The ground-state spin of Mn₁₆ as a trivalent cage of 1 triangle, 3 quadrilaterals, 3 pentagons and 3 hexagons

Sites 1…9, 13, 14, 15, 16 are Mn³⁺ (s = 2); sites 10, 11, 12 are Mn⁴⁺ (s = 3/2). H = Σ J Sᵢ·Sⱼ over 24 bonds (model values, cm⁻¹):
J = 60 on 4–11, 9–10, 12–13
J = 40 on 10–11, 10–12, 11–12
J = 20 on 2–3, 2–5, 3–4, 4–5, 6–7, 6–9, 7–8, 8–9, 13–14, 13–16, 14–15, 15–16
J = −8 on 1–2, 1–7, 1–15, 3–16, 5–6, 8–14
Without diagonalizing, which total spin from 1/2 to 61/2 has the least energy E(S)? M is the total Sᶻ.

Bounds are rounded outwards (lower ones down, upper ones up). Differences and the percentage come from the printed bounds.

Lieb–Mattis fails on the loop 10–11–12–10, with its 3 antiferromagnetic bonds. A best collinear state turns 3, 5, 6, 8, 10, 11, 13, 15 down and frustrates 1–15, 3–16, 8–14, 10–11, for an energy −1962 + 2×186 = −1590 and |M| = 1/2. A matrix-product state certifies E(1/2) ≤ −2004.2. Any sector with a lower bound above that is out.

Split H − 60M into solvable pieces, whose minima add up to a lower bound. S(A) sums the spins on the sites A, and a ⊗ b → c gives the sizes of two spins and of their sum. M′ is a piece's own M:
  −8 S₁·S₂ is least at 2 ⊗ 2 → 4: 8×(−4) = −32; likewise S₁·S₇ and S₁·S₁₅
  −8 S₃·S₁₆ is least at 2 ⊗ 2 → 4: 8×(−4) = −32; likewise S₅·S₆ and S₈·S₁₄
  60 S₄·S₁₁ is least at 2 ⊗ 3/2 → 1/2: 60×(−4.5) = −270; likewise S₉·S₁₀ and S₁₂·S₁₃
  20 S(10,11,12)² − 60M′ is least at spin 1/2: 20×0.75 − 60×(1/2) = −15
  20 S(2,4)·S(3,5) − 60M′ is least at 4 ⊗ 4 → 2: 20×(−17) − 60×2 = −460; likewise S(6,8)·S(7,9) and S(13,15)·S(14,16)
The pieces' fields total 0 on 1; 60 on 2…16. The field missing on single spins costs at most 60×2 = 120. Subtract the squares' s(s+1) terms, 225. The sum is −3×32 − 3×32 − 3×270 − 15 − 3×460 − 120 − 225 = −2742, so at M = S, E(S) ≥ −2742 + 60S. That reaches −2004.2 at S ≈ 12.30, and excludes S ≥ 25/2.

A moment bound minimizes ⟨H⟩ requiring only ⟨O†O⟩ ≥ 0 for spin polynomials O of a given degree (at degree 3, scalars and vectors on connected sites), and that S² acts as S(S+1) in the moments used. Optimality adds two facts about a sector's lowest state: ⟨[H, Sᵢ·Sⱼ×Sₖ]⟩ = 0, and ⟨[O, [H, O]]⟩ ≥ 0 for O = Σ c Sᵢ·Sⱼ. Certified bounds on E(S) (costs are for S = 1/2), with a dash where one wasn't run:
S | multiplets | degree 1 (26 moments, <0.1 s) ≥ | degree 2 (1302, 3 s) ≥ | + optimality (1302, 5 s) ≥ | + degree 3 (4256, 30 s) ≥ | trial ≤
1/2 | 1.8×10⁸ | −2583.1 | −2038.3 | −2034.3 | −2020.8 | −2004.2
3/2 | 3.4×10⁸ | −2577.2 | −2034.6 | −2030.7 | −2017.1 | −1999.4
5/2 | 4.7×10⁸ | −2567.3 | −2026.3 | −2022.2 | −2008.1 | −1989.4
7/2 | 5.6×10⁸ | −2553.3 | −2014.1 | −2009.8 | −1995.1 | –
9/2 | 6.1×10⁸ | −2535.0 | −1998.0 | – | – | –
11/2 | 6.2×10⁸ | −2512.4 | −1977.4 | – | – | –
13/2 | 5.9×10⁸ | −2485.2 | −1951.3 | – | – | –
15/2 | 5.3×10⁸ | −2453.2 | −1918.1 | – | – | –
17/2 | 4.5×10⁸ | −2416.2 | −1876.8 | – | – | –
19/2 | 3.7×10⁸ | −2373.9 | −1827.7 | – | – | –
21/2 | 2.9×10⁸ | −2326.1 | −1771.4 | – | – | –
23/2 | 2.1×10⁸ | −2272.6 | −1708.0 | – | – | –
The spins not listed are already excluded.

Degree 1 removes none; degree 2 removes S = 9/2 to 23/2; optimality removes none; degree 3 removes S = 7/2. E(1/2) is enclosed to 16.6 cm⁻¹ (0.83% of 2004.2). The bounds don't decide among S = 1/2, 3/2 and 5/2. The trial energy for S = 3/2 is 4.8 cm⁻¹ above that for 1/2, and E(3/2) is enclosed to 17.7.

Uncertified, symmetrized ⟨Sᵢ·Sⱼ⟩ at S = 1/2 in the last relaxation (trial state in brackets), for one bond of each symmetry class: 3.22 (3.15) on 1–2, −4.87 (−4.86) on 2–3, −4.07 (−4.06) on 3–4, 2.07 (1.80) on 3–16, −3.79 (−3.82) on 4–11, −1.15 (−1.06) on 10–11.